Three charges: a lower bound from the local energy, built term by term

Particles 1, 2 and 3 move with masses 1, 4 and 0.5 and charges −1, −1 and 4, and their centre of mass is at rest. The distances of 1 and 2 from 3 are a and b, and from each other u. Throughout, ∇² stands for Σ∇ᵢ²/mᵢ and ∇f·∇g for Σ∇ᵢf·∇ᵢg/mᵢ, summed over the moving particles. E is the ground-state energy. In units with ħ = 1, in which the Coulomb energy of unit charges at unit distance is 1,
  H = −∇²/2 + V, with V = −4/a − 4/b + 1/u.
A large variational calculation gives E ≈ −5.9601 (computed), and the continuum starts at −32/9. The task is to prove a lower bound without a basis set.

The configurations are |a − b| ≤ u ≤ a + b. The cosines of the triangle's angles at 1, 2 and 3 are c₁ = (a² + u² − b²)/(2au), c₂ = (b² + u² − a²)/(2bu) and c = (a² + b² − u²)/(2ab). The lowest state is unique and has no nodes, so it is a function of a, b and u. With Δ = ∇²,
  |∇a|² = 3, |∇b|² = 9/4, |∇u|² = 5/4, ∇a·∇b = 2c, ∇a·∇u = c₁, ∇b·∇u = c₂/4, Δa = 6/a, Δb = 9/(2b), Δu = 5/(2u).

The local energy of φ = exp(−S) is
  W = Hφ/φ = V + ΔS/2 − |∇S|²/2.
For any state ψ of this form, integration by parts gives ⟨ψ|H − W|ψ⟩ = ∫|∇ψ − ψ∇φ/φ|²/2 ≥ 0, so E ≥ inf W (Barta's inequality). Here S must be finite inside the region. It may have cusps, but no kink across a surface, which would add a delta function to W. W is concave in the coefficients of S, so optimizing them is a convex problem with one constraint for each configuration, and only a few constraints are active. Adding a multiple of f to S changes W at the rate Δf/2 − ∇S·∇f. It can raise the best bound by at most its coefficient times the sum of these rates, weighted by the active constraints' Lagrange multipliers. Limits are for ε → 0⁺. Where W diverges, the constraint is that its leading coefficient is not negative, and the rates are those of that coefficient. The rates use the printed coefficients. Multipliers and optimized values are only computed. The multipliers add up to 1, apart from those where W diverges, and negligible ones are left out. “Proved” means that W ≥ the bound, with its denominators cleared, was verified rigorously for all configurations by Bernstein subdivision. Proved bounds are rounded down, and the gaps and their percentages come from the bounds and E as printed.

Start with S = αa + βb + γu, for which
  W = (3α − 4)/a + (9β − 16)/(4b) + (5γ + 4)/(4u) − 3α²/2 − 9β²/8 − 5γ²/8 − 2αβc − αγc₁ − βγc₂/4.
With γ = 0, β = 1.78 and α = 1.34, E ≥ −11.1 is proved, which leaves a gap of 5.1 to the computed E.
At the optimum, the active constraints are:
  (1) a = 1/ε + 1, b = 1, u = 1/ε (particle 1 far away, in line on the same side of 3): W → −3α²/2 − 2αβ − αγ − 9β²/8 + βγ/4 − 5γ²/8 + 9β/4 − 4, multiplier 0.5
  (2) a = 1, b = 1/ε + 1, u = 1/ε (particle 2 far away, in line on the same side of 3): W → −3α²/2 − 2αβ + αγ − 9β²/8 − βγ/4 − 5γ²/8 + 3α − 4, multiplier 0.5
  (3) a = 1 + ε, b = ε, u = 1 (particle 2 at 3, in line on the same side of 3): εW → 9β/4 − 4, multiplier 2.5
  (4) a = ε, b = 1 + ε, u = 1 (particle 1 at 3, in line on the same side of 3): εW → 3α − 4, multiplier 2
Constraint (1) lies on a = 1/ε + ℓ, b = ℓ, u = 1/ε for some ℓ, where
  W → (9β − 16)/(4ℓ) − 3(α + 2β/3 + γ/3)²/2 − 11(β − γ)²/24.

Each new term comes from a scan of simple ones, with constants sized from the variational wave function. Every candidate in turn is added, with all the coefficients roughly optimized, and one is picked by how much of the gap it closes, with a penalty for a long Δf. The other candidates shown are sampled afterwards, favouring those that gain, but leaving out any that beat it or nearly tie. Pairs of the candidates shown are tried too, though some may be skipped. A pair is kept only if it looks clearly better than those tried that include the term picked and have no tiny coefficient. The search also tries dropping a term that it added earlier, or changing any constant in it. These tries are reported only when they are adopted.

Round 1. About 190 candidates are tried for a term δf, including these:
  f = ab/(a + b), Δf = (9a⁴ + 8a³b + 8ab³ − 8abu² + 12b⁴)/(2ab(a + b)³).
  f = (u − a)²/(5 + a + u)², Δf = −12(u − a)/(a(5 + a + u)²) + 5(u − a)/(u(5 + a + u)²) + (17 − 8c₁)/(2(5 + a + u)²) − 12(u − a)²/(a(5 + a + u)³) − 5(u − a)²/(u(5 + a + u)³) + 14(u − a)/(5 + a + u)³ + 3(17 + 8c₁)(u − a)²/(2(5 + a + u)⁴).
  f = au/(10 + a + b + u).
One more from the sample is left out, because its weighted sum of rates is unreliable.
With all the coefficients optimized again:
  f | rates at (1), (2), (3), (4) | weighted sum | best δ | bound
  ab/(a + b) | −4.4, −4.6, 2.3, 3 | 7.3 | 0.11 | −10.3
  (u − a)²/(5 + a + u)² | 0, 0, 0, −0.19 | −0.38 | no gain (meaning under about 1% of what is left to gain)
  au/(10 + a + b + u) | −1.0, −2.3, −0.016, 0.25 | −1.2 | no gain
Keep ab/(a + b), so that S = αa + βb + γu + δab/(a + b).
With δ = 0.1, γ = 0.05, β = 1.68 and α = 1.24, E ≥ −10.4 is proved, which leaves a gap of 4.4.
At the optimum, the active constraints are:
  (1) a = 1/ε² + 1/ε, b = 1/ε, u = 1/ε² (both far away, in line on the same side of 3): W → −3α²/2 − 2αβ − αγ − 2αδ − 9β²/8 + βγ/4 − 9βδ/4 − 5γ²/8 + γδ/4 − 9δ²/8, multiplier 1
  (2) a = 1 + ε, b = ε, u = 1 (particle 2 at 3, in line on the same side of 3): εW → 9β/4 + 9δ/4 − 4, multiplier 1.9
  (3) a = 0.4ε, b = ε, u = 1.4ε (both at 3, in line on opposite sides of 3): εW → 15α/2 + 9β/4 + 25γ/28 + 1511δ/686 − 93/7, multiplier 0.98

Round 2. About 190 candidates are tried for a term ηf, including these:
  f = a²/(2 + b + u), Δf = 18/(2 + b + u) − 9a²/(2b(2 + b + u)²) − 5a²/(2u(2 + b + u)²) − 4a(2c + c₁)/(2 + b + u)² + a²(7 + c₂)/(2 + b + u)³.
  f = u²/(1 + a + b + u), Δf = 15/(2(1 + a + b + u)) − 6u²/(a(1 + a + b + u)²) − 9u²/(2b(1 + a + b + u)²) − u(15 + 8c₁ + 2c₂)/(2(1 + a + b + u)²) + u²(13 + 8c + 4c₁ + c₂)/(1 + a + b + u)³.
  f = u²/(3 + a + b + u), Δf = 15/(2(3 + a + b + u)) − 6u²/(a(3 + a + b + u)²) − 9u²/(2b(3 + a + b + u)²) − u(15 + 8c₁ + 2c₂)/(2(3 + a + b + u)²) + u²(13 + 8c + 4c₁ + c₂)/(3 + a + b + u)³.
  f = 1/(2 + b + u), Δf = −9/(2b(2 + b + u)²) − 5/(2u(2 + b + u)²) + (7 + c₂)/(2 + b + u)³.
  f = 1/(2 + a + b), Δf = −6/(a(2 + a + b)²) − 9/(2b(2 + a + b)²) + (21 + 16c)/(2(2 + a + b)³).
With all the coefficients optimized again:
  f | rates at (1), (2), (3) | weighted sum | best η | bound
  a²/(2 + b + u) | −7.3, −0.25, 0 | −7.8 | −0.39 | −9.2
  u²/(1 + a + b + u) | 2.8, −0.25, 0 | 2.3 | 0.18 | −10.0
  u²/(3 + a + b + u) | 2.8, −0.09, 0 | 2.6 | 0.19 | −10.0
  1/(2 + b + u) | 0, −0.25, −0.79 | −1.2 | −6.0 | −8.2
  1/(2 + a + b) | 0, −0.25, −2.4 | −2.8 | −2.5 | −7.6
Keep 1/(2 + a + b), so that S = αa + βb + γu + δab/(a + b) + η/(2 + a + b).
With η = −2.6, δ = 1, γ = 1, β = 1.04 and α = 0.45, E ≥ −7.68 is proved, which leaves a gap of 1.7.
At the optimum, the active constraints are:
  (1) a = 1.28, b = 0.32, u = 0.96 (in line on the same side of 3): multiplier 0.41
  (2) a = 0.34, b = 0.43, u = 0.55 (90° apart as seen from 3): multiplier 0.34
  (3) a = 0.28, b = 1.27, u = 0.99 (in line on the same side of 3): multiplier 0.16
  (4) a = 1/ε² + 1/ε, b = 1/ε, u = 1/ε² (both far away, in line on the same side of 3): W → −3α²/2 − 2αβ − αγ − 2αδ − 9β²/8 + βγ/4 − 9βδ/4 − 5γ²/8 + γδ/4 − 9δ²/8, multiplier 0.09

Round 3. About 180 candidates are tried for a term ζf, including these:
  f = ln(0.3 + u), Δf = 5/(2u(0.3 + u)) − 5/(4(0.3 + u)²).
  f = 1/(5 + b + u), Δf = −9/(2b(5 + b + u)²) − 5/(2u(5 + b + u)²) + (7 + c₂)/(5 + b + u)³.
  f = (a − b)²/(1 + u), Δf = 12(a − b)/(a(1 + u)) − 9(a − b)/(b(1 + u)) + (21 − 16c)/(2(1 + u)) − 5(a − b)²/(2u(1 + u)²) + (a − b)(c₂ − 4c₁)/(1 + u)² + 5(a − b)²/(2(1 + u)³).
  f = ln(5 + u²), Δf = 15/(2(5 + u²)) − 5u²/(5 + u²)².
With all the coefficients optimized again:
  f | rates at (1), (2), (3), (4) | weighted sum | best ζ | bound
  ln(0.3 + u) | −0.53, −0.83, 0.42, 0 | −0.43 | −0.73 | −7.40
  1/(5 + b + u) | −0.026, −0.025, 0.067, 0 | −0.0084 | no gain
  (a − b)²/(1 + u) | −5.8, 3.0, −9.2, −1.2 | −2.9 | −0.28 | −6.99
  ln(5 + u²) | 0.091, 0.21, 0.48, 0 | 0.19 | 2.7 | −7.39
Keep (a − b)²/(1 + u), so that S = αa + βb + γu + δab/(a + b) + η/(2 + a + b) + ζ(a − b)²/(1 + u).
With ζ = −0.28, η = −1.3, δ = 0.17, γ = 0.9, β = 1.4 and α = 0.84, E ≥ −7.01 is proved, which leaves a gap of 1.0.
At the optimum, the active constraints are:
  (1) a = 0.86, b = 0.41, u = 0.73 (58° apart as seen from 3): multiplier 0.72
  (2) a = 0.27, b = 0.61, u = 0.58 (71° apart as seen from 3): multiplier 0.19
  (3) a = 1/ε² + 1/ε, b = 1/ε, u = 1/ε² (both far away, in line on the same side of 3): multiplier 0.09
  (4) a = ε², b = ε + ε², u = ε (both at 3, in line on the same side of 3): ε²W → 3α + 3δ − 3η/4 − 4, multiplier 0.18

Round 4. About 180 candidates are tried for a term κf, including these:
  f = a²/(1 + a + b + u), Δf = 18/(1 + a + b + u) − 9a²/(2b(1 + a + b + u)²) − 5a²/(2u(1 + a + b + u)²) − 2a(9 + 4c + 2c₁)/(1 + a + b + u)² + a²(13 + 8c + 4c₁ + c₂)/(1 + a + b + u)³.
  f = au/(a + u), Δf = (5a⁴ + 4a³u − 4ab²u + 4au³ + 12u⁴)/(2au(a + u)³).
  f = au/(a + b + u), Δf = 5a/(2u(a + b + u)) + 6u/(a(a + b + u)) + 2c₁/(a + b + u) − a(10 + 4c₁ + c₂)/(2(a + b + u)²) − 9au/(2b(a + b + u)²) − 2u(6 + 2c + c₁)/(a + b + u)² + au(13 + 8c + 4c₁ + c₂)/(a + b + u)³.
  f = ln(5 + u²).
  f = a²/(3 + a + b + u), Δf = 18/(3 + a + b + u) − 9a²/(2b(3 + a + b + u)²) − 5a²/(2u(3 + a + b + u)²) − 2a(9 + 4c + 2c₁)/(3 + a + b + u)² + a²(13 + 8c + 4c₁ + c₂)/(3 + a + b + u)³.
With all the coefficients optimized again:
  f | rates at (1), (2), (3), (4) | weighted sum | best κ | bound
  a²/(1 + a + b + u) | −0.53, 2.3, −3.1, 0 | −0.22 | −0.22 | −6.94
  au/(a + u) | −0.748, 1.33, −1.88, 3 | 0.085 | 0.14 | −6.98
  au/(a + b + u) | −0.60, 1.5, −0.61, 1.5 | 0.068 | 0.20 | −6.98
  ln(5 + u²) | 0.15, 0.32, 0, 0 | 0.17 | 2.2 | −6.74
  a²/(3 + a + b + u) | −0.22, 1.3, −3.1, 0 | −0.19 | −0.20 | −6.95
Keep ln(5 + u²), so that S = αa + βb + γu + δab/(a + b) + η/(2 + a + b) + ζ(a − b)²/(1 + u) + κ ln(5 + u²).
With κ = 2, ζ = −0.33, η = −1.7, δ = 0.08, γ = 0.2, β = 1.39 and α = 0.84, E ≥ −6.76 is proved, which leaves a gap of 0.80.
At the optimum, the active constraints are:
  (1) a = 0.63, b = 0.36, u = 0.57 (64° apart as seen from 3): multiplier 0.53
  (2) a = 2.02, b = 0.8, u = 1.76 (60° apart as seen from 3): multiplier 0.41
  (3) a = 0.1, b = 0.45, u = 0.35 (in line on the same side of 3): multiplier 0.06
  (4) a = ε², b = ε + ε², u = ε (both at 3, in line on the same side of 3): ε²W → 3α + 3δ − 3η/4 − 4, multiplier 0.012

Round 5. The term ab/(a + b) now adds little, as the others alone can reach −6.74.
Drop it, so that S = αa + βb + γu + η/(2 + a + b) + ζ(a − b)²/(1 + u) + κ ln(5 + u²).
With κ = 2.4, ζ = −0.36, η = −2, γ = 0.1, β = 1.37 and α = 0.84, E ≥ −6.76 is proved, which leaves a gap of 0.80.
At the optimum, the active constraints are:
  (1) a = 0.65, b = 0.36, u = 0.57 (61° apart as seen from 3): multiplier 0.52
  (2) a = 1.9, b = 0.8, u = 1.7 (63° apart as seen from 3): multiplier 0.42
  (3) a = 0.11, b = 0.48, u = 0.37 (in line on the same side of 3): multiplier 0.06
  (4) a = ε², b = ε + ε², u = ε (both at 3, in line on the same side of 3): ε²W → 3α − 3η/4 − 4, multiplier 0.074

Round 6. About 180 candidates are tried for a term δf, including these:
  f = ln(0.3 + b), Δf = 9/(2b(0.3 + b)) − 9/(4(0.3 + b)²).
  f = ln(0.5 + (u − a)²), Δf = −12(u − a)/(a(0.5 + (u − a)²)) + 5(u − a)/(u(0.5 + (u − a)²)) + (17 − 8c₁)/(2(0.5 + (u − a)²)) + (8c₁ − 17)(u − a)²/(0.5 + (u − a)²)².
  f = 1/(3 + a + b + u), Δf = −6/(a(3 + a + b + u)²) − 9/(2b(3 + a + b + u)²) − 5/(2u(3 + a + b + u)²) + (13 + 8c + 4c₁ + c₂)/(3 + a + b + u)³.
  f = ln(1 + b), Δf = 9/(2b(1 + b)) − 9/(4(1 + b)²).
  f = au/(a + b + u).
With all the coefficients optimized again:
  f | rates at (1), (2), (3), (4) | weighted sum | best δ | bound
  ln(0.3 + b) | −0.37, −2.5, −3.7, 0 | −1.5 | −0.048 | −6.69
  ln(0.5 + (u − a)²) | 4.7, 2.6, −7.2, 0 | 3.1 | 0.044 | −6.66
  1/(3 + a + b + u) | 0.025, 0.13, −1.3, −0.33 | −0.035 | −12 | −6.45
  ln(1 + b) | 0.46, −1.3, −1.5, 0 | −0.40 | −0.20 | −6.69
  au/(a + b + u) | −0.30, −0.77, 5.1, 1.5 | −0.062 | no gain
Keep 1/(3 + a + b + u), so that S = αa + βb + γu + η/(2 + a + b) + ζ(a − b)²/(1 + u) + κ ln(5 + u²) + δ/(3 + a + b + u).
With δ = −12, κ = 4, ζ = −0.38, η = 3, γ = −0.8, β = 1.3 and α = 0.815, E ≥ −6.47 is proved, which leaves a gap of 0.51.
At the optimum, the active constraints are:
  (1) a = 0.67, b = 0.39, u = 0.6 (63° apart as seen from 3): multiplier 0.59
  (2) a = 1.8, b = 0.78, u = 1.68 (69° apart as seen from 3): multiplier 0.34
  (3) a = 1/ε, b = 2/ε, u = 1/ε (both far away, in line on the same side of 3): W → −3α²/2 − 2αβ + αγ + αζ − 9β²/8 − βγ/4 − βζ/4 − 5γ²/8 − 5γζ/4 − 5ζ²/8, multiplier 0.06
  (4) a = 0.02, b = 0.84, u = 0.86 (in line on opposite sides of 3): multiplier 0.01
  (5) a = 1/ε, b = 1/ε + ε, u = ε (particles 1 and 2 together, both far away): εW → 5γ/4 + 1, multiplier 0.053

Round 7. About 180 candidates are tried for a term νf, including these:
  f = (a − b)²/(1 + u)², Δf = 12(a − b)/(a(1 + u)²) − 9(a − b)/(b(1 + u)²) + (21 − 16c)/(2(1 + u)²) − 5(a − b)²/(u(1 + u)³) + 2(a − b)(c₂ − 4c₁)/(1 + u)³ + 15(a − b)²/(2(1 + u)⁴).
  f = (u − a)/(2 + a + u), Δf = −6/(a(2 + a + u)) + 5/(2u(2 + a + u)) − 6(u − a)/(a(2 + a + u)²) − 5(u − a)/(2u(2 + a + u)²) + 7/(2(2 + a + u)²) + (17 + 8c₁)(u − a)/(2(2 + a + u)³).
  f = u²/(0.5 + a + b), Δf = 15/(2(0.5 + a + b)) − 6u²/(a(0.5 + a + b)²) − 9u²/(2b(0.5 + a + b)²) − u(4c₁ + c₂)/(0.5 + a + b)² + u²(21 + 16c)/(2(0.5 + a + b)³).
  f = (b − u)²/(0.3 + a), Δf = 9(b − u)/(b(0.3 + a)) − 5(b − u)/(u(0.3 + a)) + (7 − c₂)/(0.3 + a) − 6(b − u)²/(a(0.3 + a)²) + 4(b − u)(c₁ − 2c)/(0.3 + a)² + 6(b − u)²/(0.3 + a)³.
  f = (a − b)²/(0.5 + a + b), Δf = 12(a − b)/(a(0.5 + a + b)) − 9(a − b)/(b(0.5 + a + b)) + (21 − 16c)/(2(0.5 + a + b)) − 6(a − b)²/(a(0.5 + a + b)²) − 9(a − b)²/(2b(0.5 + a + b)²) − 3(a − b)/(0.5 + a + b)² + (21 + 16c)(a − b)²/(2(0.5 + a + b)³).
With all the coefficients optimized again:
  f | rates at (1), (2), (3), (4), (5) | weighted sum | best ν | bound
  (a − b)²/(1 + u)² | 0.82, 0.24, 0, −65, 0 | −0.085 | no gain
  (u − a)/(2 + a + u) | 0.40, 0.25, 0, −66, 0 | −0.34 | −0.67 | −6.31
  u²/(0.5 + a + b) | 1.3, 0.41, 2.5, −62, 0 | 0.44 | 0.070 | −6.45
  (b − u)²/(0.3 + a) | 3.4, 2.3, −6.2, 7.2, −2.5 | 2.4 | 0.067 | −6.33
  (a − b)²/(0.5 + a + b) | 1.6, 0.98, 2.5, −220, 0 | −0.77 | no gain
Keep (u − a)/(2 + a + u), so that S = αa + βb + γu + η/(2 + a + b) + ζ(a − b)²/(1 + u) + κ ln(5 + u²) + δ/(3 + a + b + u) + ν(u − a)/(2 + a + u).
With ν = −0.7, δ = −14, κ = 3.8, ζ = −0.34, η = 4.7, γ = −0.7, β = 1.431 and α = 0.662, E ≥ −6.33 is proved, which leaves a gap of 0.37.
The search went further, but those steps are left out, as each gained little or was not proved.

In all, S = 0.662a + 1.431b − 0.7u + 4.7/(2 + a + b) − 0.34(a − b)²/(1 + u) + 3.8 ln(5 + u²) − 14/(3 + a + b + u) − 0.7(u − a)/(2 + a + u)
gives E ≥ −6.33. The gap is 7.2% of the first one, and 15% of the binding energy. Optimized, all the terms give −6.31, and leaving out one that was added earlier would give:
  without 1/(2 + a + b): −6.55
  without (a − b)²/(1 + u): −11.0
  without ln(5 + u²): −6.90
  without 1/(3 + a + b + u): −6.67